The cost of spin 15 in Au⁴⁷⁺

In atomic units and in the continuum, 32 electrons around a fixed charge 79 have H = Σ (pᵢ²/2 − 79/rᵢ) + Σ 1/rᵢⱼ, with 496 pairs. E is the lowest energy, and E′ the lowest with 31 spins up and 1 down (total spin at least 15). Bound Δ = E′ − E.

Final and intermediate bounds are rounded outwards (lower ones down, upper ones up), with their coefficients rounded in the safe direction. Percentages come from the printed numbers.

1. Bare shells. Each spin has n² places at −6241/(2n²). Freely filled, the shells hold 2, 8, 18, 4. At spin 15 they hold 1, 4, 9, 16, 1 up and 1 down. Without repulsion,
E ≥ −(6241/2)·(2 + 8/4 + 18/9 + 4/16) = −156025/8 ≥ −19504,
E′ ≥ −(6241/2)·(2 + 4/4 + 9/9 + 16/16 + 1/25) ≥ −15728.

2. Screened shells. Let v = δ/(e^(δr) − 1). Lowering the centrifugal 1/r² to v² + δv makes −79v solvable (Eckart), with levels −(79/n − nδ/2)²/2 for all ℓ < n. Once n²δ ≥ 158 a level counts as 0, which is higher. The two fillings give at least
S = −(79 − δ/2)² − 4(79/2 − δ)² − 9(79/3 − 3δ/2)² = −18723 + 1106δ − 49δ²/2, if δ ≥ 79/8, which unbinds n = 4 and leaves 4 of the 32 at zero energy;
S′ = −(79 − δ/2)² − 2(79/2 − δ)² − (9/2)(79/3 − 3δ/2)² − 8(79/4 − 2δ)² = −31205/2 + 2449δ/2 − 355δ²/8, if δ ≥ 6.32, which unbinds n = 5 and leaves 1 of the 32 at zero energy.
A cloud with potential Q(1/r − v) turns p²/2 − 79/r into Q/79 of the screened operator plus 1 − Q/79 of the bare one, and each is filled separately.

3. Onsager's inequality. The kernel (1 − e^(−μr))/r < 1/r is positive definite, and completing its square about a potential u(r)/r with u(0) = 0 gives Σ 1/rᵢⱼ ≥ Σ u(rᵢ)/rᵢ − ½∫(u′² + u″²/μ²)dr − 16μ. For u = Q(1 − rv) the integral term is Q²(δ + δ³/(5μ²))(15 − π²)/36, and (15 − π²)/36 < 1/7. Here and below, the rows show each energy's best Q from a scan of integers, and one other.
Q = 32, μ = 1.5δ: E ≥ (32/79)S − (47/79)·19504 − (1024/7 + 1024/(35·1.5²) + 32·1.5/2)δ ≥ −19188 + 264.7δ − 9.925δ², at least −17425 for δ = 13.
Q = 35, μ = 1.6δ: E ≥ (35/79)S − (44/79)·19504 − (1225/7 + 1225/(35·1.6²) + 32·1.6/2)δ ≥ −19158 + 275.7δ − 10.86δ², at least −17410 for δ = 13.
Q = 32, μ = 1.5δ: E′ ≥ (32/79)S′ − (47/79)·15728 − (1024/7 + 1024/(35·1.5²) + 32·1.5/2)δ ≥ −15678 + 312.7δ − 17.98δ², at least −14319 for δ = 8.7.
Q = 36, μ = 1.7δ: E′ ≥ (36/79)S′ − (43/79)·15728 − (1296/7 + 1296/(35·1.7²) + 32·1.7/2)δ ≥ −15671 + 332.8δ − 20.23δ², at least −14303 for δ = 8.2.

4. Trial states. For this bound, take the fillings 1s² 2p⁶ 2s² 3d¹⁰ 3s² 3p⁶ 4f⁴ and 1s² 2p³ 2s¹ 3d⁵ 3s¹ 3p³ 4f⁷ 4s¹ 4p³ 4d⁵ 5s¹, which needn't be the atom's own. Average over determinants and drop exchange. By Newton's theorem each pair repels by at most ⟨1/r⟩ of its later member, so each subshell sees a point charge Z* and can be hydrogenic. Within a nodeless one there is a further factor 1 − C(4n, 2n)/16ⁿ, at most 5/8 for 1s, 0.73 for 2p, 0.78 for 3d and 0.81 for 4f. Some combination of hydrogenic 1s, 2s, 3s, 4s and 5s is orthogonal to the 1s, 2s, 3s and 4s already chosen, and serves as 5s with energy at most −Z*²/50; likewise for 2s, 3s, 3p, 4s, 4p and 4d.
1s²: Z* = 79 − 5/16 = 78.6875, energy −2·78.6875²/2 ≤ −6191
2p⁶: Z* = 79 − 2 − 2.5·0.73 = 75.175, energy −6·75.175²/8 ≤ −4238
2s²: Z* = 79 − 8 − 0.5 = 70.5, energy −2·70.5²/8 ≤ −1242
3d¹⁰: Z* = 79 − 10 − 4.5·0.78 = 65.49, energy −10·65.49²/18 ≤ −2382
3s²: Z* = 79 − 20 − 0.5 = 58.5, energy −2·58.5²/18 ≤ −380
3p⁶: Z* = 79 − 22 − 2.5 = 54.5, energy −6·54.5²/18 ≤ −990
4f⁴: Z* = 79 − 28 − 1.5·0.81 = 49.785, energy −4·49.785²/32 ≤ −309
The sum gives E ≤ −15732.
1s²: Z* = 79 − 5/16 = 78.6875, energy −2·78.6875²/2 ≤ −6191
2p³ (3↑, 0↓): Z* = 79 − 2 − 0.73 = 76.27, energy −3·76.27²/8 ≤ −2181
2s¹ (1↑, 0↓): Z* = 79 − 5 = 74, energy −74²/8 ≤ −684
3d⁵ (5↑, 0↓): Z* = 79 − 6 − 2·0.78 = 71.44, energy −5·71.44²/18 ≤ −1417
3s¹ (1↑, 0↓): Z* = 79 − 11 = 68, energy −68²/18 ≤ −256
3p³ (3↑, 0↓): Z* = 79 − 12 − 1 = 66, energy −3·66²/18 = −726
4f⁷ (7↑, 0↓): Z* = 79 − 15 − 3·0.81 = 61.57, energy −7·61.57²/32 ≤ −829
4s¹ (1↑, 0↓): Z* = 79 − 22 = 57, energy −57²/32 ≤ −101
4p³ (3↑, 0↓): Z* = 79 − 23 − 1 = 55, energy −3·55²/32 ≤ −283
4d⁵ (5↑, 0↓): Z* = 79 − 26 − 2 = 51, energy −5·51²/32 ≤ −406
5s¹ (1↑, 0↓): Z* = 79 − 31 = 48, energy −48²/50 ≤ −46
The sum gives E′ ≤ −13120.

Result: Δ ≥ 15732 − 14303 = 1429 and Δ ≤ 17410 − 13120 = 4290. So the ground state of Au⁴⁷⁺ has spin at most 14. The bare shells already prove this, with Δ ≥ 4. The interval from 1429 to 4290 is 75.8% as wide as the bare value of Δ, which step 1 puts at 19504 − 15728 = 3776. A numerical mean field gives −16314 and −13526, so Δ ≈ 2788 (uncertified).

Second case. The cost of spin 14 in I²¹⁺. 32 electrons around a fixed charge 53 have H = Σ (pᵢ²/2 − 53/rᵢ) + Σ 1/rᵢⱼ, with 496 pairs. E is the lowest energy, and E′ the lowest with 30 spins up and 2 down (total spin at least 14).

1. Bare shells. Each spin has n² places at −2809/(2n²). Freely filled, the shells hold 2, 8, 18, 4. At spin 14 they hold 1, 4, 9, 16 up and 1, 1 down. Without repulsion,
E ≥ −(2809/2)·(2 + 8/4 + 18/9 + 4/16) = −70225/8 ≥ −8779,
E′ ≥ −(2809/2)·(2 + 5/4 + 9/9 + 16/16) = −58989/8 ≥ −7374.

2. Screened shells. The two fillings give at least
S = −(53 − δ/2)² − 4(53/2 − δ)² − 9(53/3 − 3δ/2)² = −8427 + 742δ − 49δ²/2, if δ ≥ 53/8, which unbinds n = 4 and leaves 4 of the 32 at zero energy;
S′ = −(53 − δ/2)² − (5/2)(53/2 − δ)² − (9/2)(53/3 − 3δ/2)² − 8(53/4 − 2δ)² = −58989/8 + 848δ − 359δ²/8.

3. Onsager's inequality. The kernel (1 − e^(−μr))/r < 1/r is positive definite, and completing its square about a potential u(r)/r with u(0) = 0 gives Σ 1/rᵢⱼ ≥ Σ u(rᵢ)/rᵢ − ½∫(u′² + u″²/μ²)dr − 16μ.
Q = 32, μ = 1.5δ: E ≥ (32/53)S − (21/53)·8779 − (1024/7 + 1024/(35·1.5²) + 32·1.5/2)δ ≥ −8567 + 264.7δ − 14.80δ², at least −7384 for δ = 8.9.
Q = 35, μ = 1.6δ: E ≥ (35/53)S − (18/53)·8779 − (1225/7 + 1225/(35·1.6²) + 32·1.6/2)δ ≥ −8547 + 275.7δ − 16.18δ², at least −7373 for δ = 8.5.
Q = 32, μ = 1.5δ: E′ ≥ (32/53)S′ − (21/53)·7374 − (1024/7 + 1024/(35·1.5²) + 32·1.5/2)δ ≥ −7374 + 328.7δ − 27.10δ², at least −6378 for δ = 6.1.
Q = 37, μ = 1.7δ: E′ ≥ (37/53)S′ − (16/53)·7374 − (1369/7 + 1369/(35·1.7²) + 32·1.7/2)δ ≥ −7374 + 355.6δ − 31.33δ², at least −6365 for δ = 5.7.

4. Trial states.
1s²: Z* = 53 − 5/16 = 52.6875, energy −2·52.6875²/2 ≤ −2775
2p⁶: Z* = 53 − 2 − 2.5·0.73 = 49.175, energy −6·49.175²/8 ≤ −1813
2s²: Z* = 53 − 8 − 0.5 = 44.5, energy −2·44.5²/8 ≤ −495
3d¹⁰: Z* = 53 − 10 − 4.5·0.78 = 39.49, energy −10·39.49²/18 ≤ −866
3s²: Z* = 53 − 20 − 0.5 = 32.5, energy −2·32.5²/18 ≤ −117
3p⁶: Z* = 53 − 22 − 2.5 = 28.5, energy −6·28.5²/18 ≤ −270
4f⁴: Z* = 53 − 28 − 1.5·0.81 = 23.785, energy −4·23.785²/32 ≤ −70
The sum gives E ≤ −6406.
1s²: Z* = 53 − 5/16 = 52.6875, energy −2·52.6875²/2 ≤ −2775
2p⁴ (3↑, 1↓): Z* = 53 − 2 − 1.5·0.73 = 49.905, energy −4·49.905²/8 ≤ −1245
2s¹ (1↑, 0↓): Z* = 53 − 6 = 47, energy −47²/8 ≤ −276
3d⁵ (5↑, 0↓): Z* = 53 − 7 − 2·0.78 = 44.44, energy −5·44.44²/18 ≤ −548
3s¹ (1↑, 0↓): Z* = 53 − 12 = 41, energy −41²/18 ≤ −93
3p³ (3↑, 0↓): Z* = 53 − 13 − 1 = 39, energy −3·39²/18 ≤ −253
4f⁷ (7↑, 0↓): Z* = 53 − 16 − 3·0.81 = 34.57, energy −7·34.57²/32 ≤ −261
4s¹ (1↑, 0↓): Z* = 53 − 23 = 30, energy −30²/32 ≤ −28
4p³ (3↑, 0↓): Z* = 53 − 24 − 1 = 28, energy −3·28²/32 ≤ −73
4d⁵ (5↑, 0↓): Z* = 53 − 27 − 2 = 24, energy −5·24²/32 = −90
The sum gives E′ ≤ −5642.

Result: Δ ≥ 6406 − 6365 = 41 and Δ ≤ 7373 − 5642 = 1731. So the ground state of I²¹⁺ has spin at most 13. The bare shells alone give Δ ≥ −968, so the proof needs the screening. The interval from 41 to 1731 is 120% as wide as the bare value of Δ, which step 1 puts at 8779 − 7374 = 1405. A numerical mean field gives −6727 and −5874, so Δ ≈ 853 (uncertified).